Moment hierarchy for the transverse-field Ising ferromagnet on the bond-decorated Shastry–Sutherland lattice, J = (−1, −1, −1), h = 2

Spins 1/2 with Pauli matrices X, Y, Z sit on the infinite Shastry–Sutherland lattice with an extra site on every bond. Its 2D cell has 14 sites (A1 to A4, B1 to B8, C1, C2), and B6(0,−1) is B6 shifted by (0,−1) cells. Each cell's 20 bonds form three symmetry classes:
class 1, J₁ = −1: A1–B3, A1–B4, A2–B2, A2–B5, A3–B6(0,−1), A3–B8, A4–B1, A4–B7 (making three-site paths)
class 2, J₂ = −1: A1–B1, A1–B2, A2–B4(1,0), A2–B6, A3–B5, A3–B7, A4–B3(0,−1), A4–B8(−1,0) (making three-site paths)
class 3, J₃ = −1: A1–C1, A2–C2, A3–C1(1,−1), A4–C2 (making three-site paths)
H = Σ J ZᵢZⱼ − h Σ Xᵢ counts each bond once, with h = 2. Bound the ground-state energy per site, e.

Bounds and proved ranges are rounded outwards (lower ends down, upper ends up). Gaps and percentages come from the printed numbers.

Let z₁, z₂, z₃ be the means of ⟨ZZ⟩ over each class and x(A), x(B), x(C) those of ⟨X⟩ over each letter's sites. Then e = −(4/7)z₁ − (4/7)z₂ − (2/7)z₃ − (4/7)x(A) − (8/7)x(B) − (2/7)x(C). Squares give a first bound. Products are symmetrized, so that anticommuting strings cancel, and a string outside H is bounded by ±1.
Call A1 site 0 and B3, B4, B1, B2, C1 sites 1 to 5, with T₁ = Z₀Z₁+Z₀Z₂, T₂ = Z₀Z₃+Z₀Z₄, T₃ = Z₀Z₅ and T₄ = X₀. For V = −1.23 + 0.14 T₁ + 0.14 T₂ + 0.14 T₃ + T₄,
  0 ≤ V² = 1.5129 − 0.3444 T₁ − 0.3444 T₂ − 0.3444 T₃ − 2.46 T₄ + 0.0196 T₁² + 0.0392 T₁T₂ + 0.0392 T₁T₃ + 0.28 T₁T₄ + 0.0196 T₂² + 0.0392 T₂T₃ + 0.28 T₂T₄ + 0.0196 T₃² + 0.28 T₃T₄ + T₄².
On average T₁ = 2z₁, T₂ = 2z₂, T₃ = z₃, T₄ = x(A), T₁² ≤ 4, T₁T₂ ≤ 4, T₁T₃ ≤ 2, T₁T₄ = 0, T₂² ≤ 4, T₂T₃ ≤ 2, T₂T₄ = 0, T₃² = 1, T₃T₄ = 0 and T₄² = 1, so −0.6888 z₁ − 0.6888 z₂ − 0.3444 z₃ − 2.46 x(A) ≥ −3.0029.
Call B1 site 0 and A4, A1 sites 1 to 2, with T₁ = Z₀Z₁, T₂ = Z₀Z₂ and T₃ = X₀. For V = −1.23 + 0.36 T₁ + 0.36 T₂ + T₃,
  0 ≤ V² = 1.5129 − 0.8856 T₁ − 0.8856 T₂ − 2.46 T₃ + 0.1296 T₁² + 0.2592 T₁T₂ + 0.72 T₁T₃ + 0.1296 T₂² + 0.72 T₂T₃ + T₃².
On average T₁ = z₁, T₂ = z₂, T₃ = x(B), T₁² = 1, T₁T₂ ≤ 1, T₁T₃ = 0, T₂² = 1, T₂T₃ = 0 and T₃² = 1, so −0.8856 z₁ − 0.8856 z₂ − 2.46 x(B) ≥ −3.0313.
Call C1 site 0 and A1, A3(−1,1) sites 1 to 2, with T₁ = Z₀Z₁+Z₀Z₂ and T₂ = X₀. For V = −1.23 + 0.36 T₁ + T₂,
  0 ≤ V² = 1.5129 − 0.8856 T₁ − 2.46 T₂ + 0.1296 T₁² + 0.72 T₁T₂ + T₂².
On average T₁ = 2z₃, T₂ = x(C), T₁² ≤ 4, T₁T₂ = 0 and T₂² = 1, so −1.7712 z₃ − 2.46 x(C) ≥ −3.0313.
Multiplying by 0.2323, 0.4646 and 0.1161 and adding gives e ≥ −2.45785 + R, with the remainder R = 0.00003 z₁ + 0.00003 z₂ − 0.00008 z₃ + 0.00003 x(A) + 0.00006 x(B) − 0.00011 x(C) (rounded away from zero). Since z₁ ≥ −1, z₂ ≥ −1, z₃ ≤ 1, x(A) ≥ −1, x(B) ≥ −1 and x(C) ≤ 1, R ≥ −0.00034. So e ≥ −2.4582.

Any state bounds e from above. These repeat a unit along the given cell vectors, perhaps with commuting or disjoint gates on top, so that interval arithmetic can evaluate them on the infinite lattice.
optimized unit | repeated by | e ≤
14 unentangled spins | (1,0) (0,1) | −2.1759
14 spins with 20 commuting gates exp(−iθSᶻSᶻ), one a bond, in local axes | (1,0) (0,1) | −2.2037
one 14-site cluster | (1,0) (0,1) | −2.1978
one 14-site cluster joined by two 4-site and one 3-site gate | (1,0) (0,1) | −2.2092

The matrix ⟨P†Q⟩ over any list of operators is positive semidefinite in every state. A ground state averaged over symmetries keeps its energy, so entries can be equated under translations and 8 point operations, and many vanish or coincide by spin symmetries and time reversal. Optimizing over the remaining entries, or moments, is a semidefinite program, whose dual certificate is verified in interval arithmetic. Lists are centred on A1, B1 and C1, with 1 included, and reach is the sum of an operator's sites' distances from the centre, in bonds. For example, with A1, B3, B1, C1 as sites 0 to 3, the matrix's real part includes
P \ Q | Z₀ | Z₁ | Z₂ | Z₃ | iY₀
Z₀ | 1 | z₁ | z₂ | z₃ | x(A)
Z₁ | z₁ | 1 | ⟨Z₁Z₂⟩ | ⟨Z₁Z₃⟩ | 0
Z₂ | z₂ | ⟨Z₁Z₂⟩ | 1 | ⟨Z₂Z₃⟩ | 0
Z₃ | z₃ | ⟨Z₁Z₃⟩ | ⟨Z₂Z₃⟩ | 1 | 0
iY₀ | x(A) | 0 | 0 | 0 | 1

rung | operators added (how many at each centre) | moments | e ≥ | relative gap to −2.2092 | seconds
1 | X, Y, Z to reach 1 (18+9+9); H's own bond strings to reach 1 (5+2+2) | 49 | −2.3135 | 4.7% | <0.1
2 | X, Y, Z to reach 2 (33+33+33) | 156 | −2.2587 | 2.2% | <0.1
3 | other Pauli strings on bonds to reach 1 (40+16+16) | 313 | −2.2377 | 1.3% | 0.1
4 | products of spins two steps apart to reach 2 (135+81+81) | 1334 | −2.2311 | 0.99% | 2
5 | X, Y, Z to reach 4 (117+120+111); H's own bond strings to reach 3 (10+10+10) | 4144 | −2.2201 | 0.49% | 20
Three-spin products live on connected triples.

Starting from rung 4's −2.2311, each group of operators is either dropped or extended by one shell, and the extensions' gains were used to choose rung 5:
operators | e ≥ if dropped | next reach (how many) | moments | e ≥ if extended
X, Y, Z | −2.2335 | 3 (84+54+51) | 2469 | −2.2235
H's own bond strings | −2.2318 | 3 (10+10+10) | 1596 | −2.2311
other Pauli strings on bonds | −2.2351 | 3 (80+80+80) | 3106 | −2.2298
products of spins two steps apart | −2.2377 | not run | – | –
three-spin products | absent | 2 (270+27+27) | 1491 | −2.2304
Dropping products of spins two steps apart costs most, 0.0066 or 30% of that rung's gap. Of the extensions that were run, that of X, Y, Z gains most, 0.0076 or 35% of that rung's gap.

Rung 5 raises the −2.4582 worked out above to −2.2201, with a separate certificate that isn't printed. So −2.2201 ≤ e ≤ −2.2092, which is 0.0333 to 0.0442 below the unentangled state's −2.1759. Quantum Monte Carlo on 896 sites at temperature 1/10 gives an uncertified −2.2111 ± 0.0005. Minimizing and maximizing a mean under rung 4 and e ≤ −2.2092 bounds it too.
symmetry-averaged mean | rung 5, uncertified | best trial state | proved range
z₁ | 0.459 | 0.469 | 0.255 to 0.627
z₂ | 0.459 | 0.470 | 0.255 to 0.627
z₃ | 0.460 | 0.470 | not run
x(A) | 0.667 | 0.645 | not run
x(B) | 0.828 | 0.819 | not run
x(C) | 0.828 | 0.819 | 0.597 to 0.971
ZZ on A1–A2 (2 steps) | 0.490 | not run | 0.166 to 0.752
ZZ on A1–A3(−1,1) (2 steps) | 0.494 | not run | 0.100 to 0.764
ZZ on A1–C2 (3 steps) | 0.371 | not run | 0.005 to 0.670
ZZ on A1–B6(−1,0) (3 steps) | 0.372 | not run | not run
ZZ on A1–A3(−1,0) (4 steps) | 0.475 | not run | not run

At other values of h, rung 4 and a state with commuting gates, its repeating unit and angles chosen afresh for each row, give these bounds, beside some of the rung's uncertified means:
h | e ≥ | e ≤ | relative gap | x(A) | x(B) | x(C) | ZZ on A1–A2
0.5 | −1.4801 | −1.4799 | 0.014% | 0.11 | 0.24 | 0.24 | 0.99
1 | −1.6322 | −1.6303 | 0.12% | 0.24 | 0.47 | 0.47 | 0.94
1.5 | −1.8820 | −1.8724 | 0.51% | 0.44 | 0.66 | 0.66 | 0.79
2.5 | −2.6614 | −2.6393 | 0.84% | 0.86 | 0.93 | 0.93 | 0.21
3 | −3.1274 | −3.1170 | 0.33% | 0.92 | 0.96 | 0.96 | 0.11
4 | −4.0920 | −4.0884 | 0.088% | 0.96 | 0.98 | 0.98 | 0.04